Sums of squares for the quantum Ashkin–Teller chain

Each cell n ∈ ℤ has two spins ½, with Pauli matrices (Xₙ, Yₙ, Zₙ) and (X′ₙ, Y′ₙ, Z′ₙ), and

H = Σₙ [−XₙXₙ₊₁ − X′ₙX′ₙ₊₁ − Zₙ − Z′ₙ − 0.5 (XₙX′ₙXₙ₊₁X′ₙ₊₁ + ZₙZ′ₙ)].

Bound the ground-state energy per cell, e, by writing H as a constant plus squares.

Bounds are rounded outwards (lower ones down, upper ones up), but values after ≈ are rounded to the nearest. Gaps come from the printed numbers, unless stated otherwise.

Term by term, e ≥ −5. Anticommuting terms do better: (−X₁X₂ − Z₁)² = 2, (−Z′₁ − 0.5X₁X′₁X₂X′₂)² = 1.25 and (−X′₁X′₂ − 0.5Z₁Z′₁)² = 1.25, so e ≥ −√2 − √1.25 − √1.25 ≥ −3.651.

A square A†A has a nonnegative mean, and a Pauli string's lies in [−1, 1]. Write ≃ for equality once summed over translates.
A = 5 − 2Z₂ − Z₂Z′₂ − 2X₁X₂ − 2X′₁X′₂ − iX′₁Y′₂ has A†A = 39 − 20Z₂ − 10Z₂Z′₂ − 20X₁X₂ − 20X′₁X′₂ + 10X′₁Z₂X′₂ + 8X₁X′₁X₂X′₂ ≃ 39 − 20Z₁ − 10Z₁Z′₁ − 20X₁X₂ − 20X′₁X′₂ + 10X′₁Z₂X′₂ + 8X₁X′₁X₂X′₂.
B = 4Z₂ + 7X₁X₂ − 11X′₁X′₂ − 8iX′₁Y′₂ has B†B = 250 − 176Z′₂ − 88X′₁Z₂X′₂ − 154X₁X′₁X₂X′₂ ≃ 250 − 176Z′₁ − 88X′₁Z₂X′₂ − 154X₁X′₁X₂X′₂.
The summand of H is then ≃ (1/20) A†A + (1/176) B†B − 1483/440 − (1/40) X₁X′₁X₂X′₂, so e ≥ −1483/440 − 1/40 = −747/220 ≈ −3.3955.

A better choice:
C = 6 − 3Z₂ − 2Z₂Z′₂ + 2Y₁Y₂ + iX′₁Y′₂ − 4X₂X₃ has C†C = 70 − 36Z₂ + 12Z′₂ − 24Z₂Z′₂ + 24Y₁Y₂ − 48X₂X₃ − 4X′₁Z₂X′₂ ≃ 70 − 36Z₁ + 12Z′₁ − 24Z₁Z′₁ − 48X₁X₂ + 24Y₁Y₂ − 4X′₁Z₂X′₂.
D = 6 − 11Z₂ − Z₂Z′₂ + 12iX₁Y₂ − 6Y₁Y₂ + 2iX′₁Y′₂ has D†D = 342 − 144Z₁ − 132Z₂ + 22Z′₂ − 12Z₂Z′₂ − 264X₁X₂ − 72Y₁Y₂ − 4X′₁Z₂X′₂ − 24X₁X₂Z′₂ + 48X₁X′₁Y₂Y′₂ ≃ 342 − 276Z₁ + 22Z′₁ − 12Z₁Z′₁ − 264X₁X₂ − 72Y₁Y₂ − 4X′₁Z₂X′₂ − 24X₁X₂Z′₂ + 48X₁X′₁Y₂Y′₂.
E = 8 + Z₂ − 6Z′₂ − Z₂Z′₂ + X₁X₂ − 6X′₁X′₂ − 2X₁X′₁X₂X′₂ has E†E = 143 + 28Z₂ − 98Z′₂ − 28Z₂Z′₂ + 40X₁X₂ − 100X′₁X′₂ − 12X′₁Z₂X′₂ − 12X₁X₂Z′₂ − 44X₁X′₁X₂X′₂ − 4X₁X′₁Y₂Y′₂ ≃ 143 + 28Z₁ − 98Z′₁ − 28Z₁Z′₁ + 40X₁X₂ − 100X′₁X′₂ − 12X′₁Z₂X′₂ − 12X₁X₂Z′₂ − 44X₁X′₁X₂X′₂ − 4X₁X′₁Y₂Y′₂.
F = 3Z₂ − 7Z′₂ − Z₂Z′₂ − 5X₁X₂ − 2iX₁Y₂ + 10X′₁X′₂ + 12iX′₁Y′₂ + X₁X′₁X₂X′₂ has F†F = 333 − 6Z₂ − 246Z′₂ − 42Z₂Z′₂ + 8X₁X₂ − 178X′₁X′₂ + 40X′₁Z₂X′₂ + 50X₁X₂Z′₂ − 100X₁X′₁X₂X′₂ − 46X₁X′₁Y₂Y′₂ ≃ 333 − 6Z₁ − 246Z′₁ − 42Z₁Z′₁ + 8X₁X₂ − 178X′₁X′₂ + 40X′₁Z₂X′₂ + 50X₁X₂Z′₂ − 100X₁X′₁X₂X′₂ − 46X₁X′₁Y₂Y′₂.
The summand of H is then ≃ 0.0086 C†C + 0.00296 D†D + 0.0051 E†E + 0.0027 F†F − 3.24272 − 0.00004 Z₁ − 0.00432 Z′₁ − 0.00188 Z₁Z′₁ − 0.03136 X₁X₂ + 0.00672 Y₁Y₂ − 0.0094 X′₁X′₂ − 0.00056 X′₁Z₂X′₂ − 0.00276 X₁X₂Z′₂ − 0.0056 X₁X′₁X₂X′₂ + 0.00252 X₁X′₁Y₂Y′₂, so e ≥ −3.30788, after subtracting the sizes of the leftover strings.

Matrix-product states of bond dimension χ give e ≤ −2.973 (χ = 2), −2.997 (χ = 4) and −2.999 (χ = 8 to 32). From its unrounded means, the best has ⟨C†C⟩ = 7.1, ⟨D†D⟩ = 11.95, ⟨E†E⟩ = 18.4 and ⟨F†F⟩ = 32.2. With their weights these contribute 0.061 + 0.035 + 0.094 + 0.087 = 0.277 to its excess of about 0.309 over −3.30788, and the leftover strings the rest. The best product state found has −2.9149, which puts the correlation energy at about 0.0841. Gaps to −2.999 below are fractions of that.

A semidefinite program finds the best squares built from all strings, of limited length, in a window of sites (ordered 1, 1′, 2, …), with leftover terms of H bounded by their size:

most factors | most sites spanned | window | strings | e ≥ | gap | time
1 | 1 | 4 | 13 | −3.829 | 987% | 0.03 s
1 | 1 | 12 | 37 | −3.636 | 757% | 0.03 s
2 | 2 | 4 | 40 | −3.373 | 445% | 0.04 s
2 | 2 | 10 | 112 | −3.146 | 175% | 0.1 s
2 | 3 | 6 | 100 | −3.162 | 194% | 0.07 s
3 | 3 | 4 | 112 | −3.373 | 445% | 0.05 s
3 | 3 | 6 | 208 | −3.158 | 189% | 0.1 s
2 | 3 | 10 | 184 | −3.080 | 96% | 0.3 s
3 | 3 | 8 | 304 | −3.089 | 107% | 2 s
3 | 4 | 6 | 397 | −3.158 | 189% | 0.8 s
4 | 4 | 6 | 640 | −3.158 | 189% | 3 s

So −3.080 ≤ e ≤ −2.999. The lower bound comes from the row (2, 3, 10), by a separate certificate that is not printed. The row (2, 3, 10) falls from −3.080 to −3.089 when the squares may not use XₙXₙ₊₁ anywhere, −3.089 without X′ₙX′ₙ₊₁, −3.085 without Zₙ, −3.085 without Z′ₙ, −3.083 without X′ₙ, −3.083 without Xₙ and −3.082 without XₙX′ₙ. Dropping the identity alone widens its unrounded gap by under 2%. Other strings, which it uses no more than these, were not tested.

uncertified mean | best row's optimum | trial state
XₙXₙ₊₁ | 0.635 | 0.632
X′ₙX′ₙ₊₁ | 0.635 | 0.632
Zₙ | 0.631 | 0.618
Z′ₙ | 0.631 | 0.618
XₙX′ₙXₙ₊₁X′ₙ₊₁ | 0.557 | 0.508
ZₙZ′ₙ | 0.537 | 0.492
YₙYₙ₊₁ | −0.247 | −0.193
X′ₙZₙ₊₁X′ₙ₊₁ | 0.315 | 0.320
XₙXₙ₊₁Z′ₙ₊₁ | 0.306 | 0.320